Rydberg blockade on a king's graph with vacancies (13 atoms), at detuning Δ = 1.5

13 atoms sit on a square grid of spacing 1 (dots are empty):
  1  2  3  4  5
  6  .  7  8  9
 10  . 11 12 13
A radius of 1.6 blockades 26 pairs. No such pair may be doubly excited. In units of half the Rabi frequency, H = −Σ σˣᵢ − Δk on the allowed configurations, where k counts excited atoms and Δ = 1.5. Bound the lowest energy E₀.

Bounds, including those on Hψ/ψ, ⟨k⟩ and the cliques' levels, are rounded outwards (lower ones down, upper ones up). Widths come from the printed bounds.

Keeping the blockade only inside the cliques {1,2,6}, {3}, {4,5,8,9}, {7,11,12}, {10}, {13} enlarges the space, which can only lower the energy. Each clique is then a superatom whose drive grows as √size, with lowest level −(1.5 + √(2.25 + 4×4))/2 > −2.887, −(1.5 + √(2.25 + 4×3))/2 > −2.638 and −(1.5 + √(2.25 + 4×1))/2 = −2, so E₀ ≥ −2.887 − 2×2.638 − 3×2 = −14.163.

Off-diagonal elements are ≤ 0, so E₀ ≥ min Hψ/ψ for any ψ > 0 (Barta). The N(k) configurations with k excitations leave at most F(k) atoms free to be excited. Take ψ = 1.08ᵏ. Then Hψ/ψ (last column) is lowest for an excited set that leaves the most free:
k | N | such a set | its free atoms | F | −k/1.08 − 1.5k − 1.08F ≥
0 | 1 | {} | {1…13} | 13 | −14.04
1 | 13 | {10} | {1…5,7,8,9,11,12,13} | 11 | −14.31
2 | 52 | {1,10} | {3,4,5,7,8,9,11,12,13} | 9 | −14.58
3 | 80 | {1,3,10} | {5,9,11,12,13} | 5 | −12.68
4 | 51 | {1,3,5,10} | {11,12,13} | 3 | −12.95
5 | 13 | {1,3,5,10,11} | {13} | 1 | −13.21
6 | 1 | {1,3,5,10,11,13} | {} | 0 | −14.56
So this ψ gives E₀ ≥ −14.58. From above, ψ = 2.1ᵏ weights the rows by N×4.41ᵏ ≈ 1, 57.3, 1011, 6861, 19,290, 21,684, 7356. The unrounded weights give ⟨k⟩ ≥ 4.4858, so E₀ ≤ −(1.5 + 2/2.1)⟨k⟩ ≤ −11.00.

Now let ψ be any function of k. Barta gives E₀ ≥ −13.21 if every ratio r(k) = ψ(k+1)/ψ(k) has F(k)r(k) ≤ 13.21 − 1.5k − k/r(k−1). Rounding each down:
  r(0) = 13.21/13 → 1.0161
  r(1) = (13.21 − 1.5 − 1/1.0161)/11 → 0.975
  r(2) = (13.21 − 3 − 2/0.975)/9 → 0.9065
  r(3) = (13.21 − 4.5 − 3/0.9065)/5 → 1.0801
  r(4) = (13.21 − 6 − 4/1.0801)/3 → 1.1688
  r(5) = (13.21 − 7.5 − 5/1.1688)/1 → 1.4321
and finally 13.21 − 9 − 6/1.4321 ≈ 0.020 ≥ 0. This is a tridiagonal eigenproblem with squared off-diagonals (k+1)F(k) = 13, 22, 27, 20, 15, 6. Rayleigh's upper bound replaces F(k) by its mean (k+1)N(k+1)/N(k), giving 13, 2²×52/13 ≈ 16.0, 3²×80/52 ≈ 13.8, 4²×51/80 ≈ 10.2, 5²×13/51 ≈ 6.37, 6²×1/13 ≈ 2.77.

Or each excited atom brings its own factor:
atoms | neighbours | factor | true occupation ≈
10 | 10: {6} | 1.71 | 0.78
1 | 1: {2,6} | 1.6 | 0.76
5 | 5: {4,8,9} | 1.6 | 0.76
6 | 6: {1,2,10} | 0.37 | 0.01
11 | 11: {7,8,12} | 1.66 | 0.76
13 | 13: {8,9,12} | 1.66 | 0.76
2 | 2: {1,3,6,7} | 0.6 | 0.01
3 | 3: {2,4,7,8} | 1.6 | 0.74
4 | 4: {3,5,7,8,9} | 0.58 | 0.01
9 | 9: {4,5,8,12,13} | 0.37 | 0.01
12 | 12: {7,8,9,11,13} | 0.37 | 0.01
7 | 7: {2,3,4,8,11,12} | 0.37 | 0.01
8 | 8: {3,4,5,7,9,11,12,13} | 0.17 | 0.0001
Of the 211 configurations, none is worse than the first of these three:
  {2,4,10,11,13} excited, none free: −7.5 − 1/0.6 − 1/0.58 − 1/1.71 − 2/1.66 ≥ −12.681
  {2,4,10,12} excited, none free: −6 − 1/0.6 − 1/0.58 − 1/1.71 − 1/0.37 ≥ −12.679
  {10} excited, {1…5,7,8,9,11,12,13} free: −1.5 − 1/1.71 − 3×1.6 − 0.6 − 0.58 − 3×0.37 − 0.17 − 2×1.66 ≥ −12.665
So E₀ ≥ −12.681, against −14.58 with one factor.

Barta's and Rayleigh's bounds, each optimized separately, with parameters counted after symmetry and widths relative to the 3.1149 that driving provably gains below −9:
  ψ(k), from the two tridiagonal eigenvalues (6 parameters): [−13.2081, −11.1076], 67%
  a factor per excited atom (13 parameters): [−12.6627, −12.1081], 18%
  × a function of k (18 parameters): [−12.3443, −12.1106], 7.5%
  × a factor per free atom (26 parameters, 0.1 s): [−12.1481, −12.1147], 1.1%
  × pair factors at distance 2 in the blockade graph (46 parameters, 0.1 s): [−12.1247, −12.1148], 0.32%
  eigenvector (all 211 configurations): [−12.1150, −12.1149]

Eigenvectors also give E₀ ≥ −10.9987 at Δ = 1.25 and −13.2993 at 1.75. By concavity in Δ, the ground state's ⟨k⟩ lies between 4(12.1149 − 10.9987) = 4.4648 and 4(13.2993 − 12.1149) = 4.7376.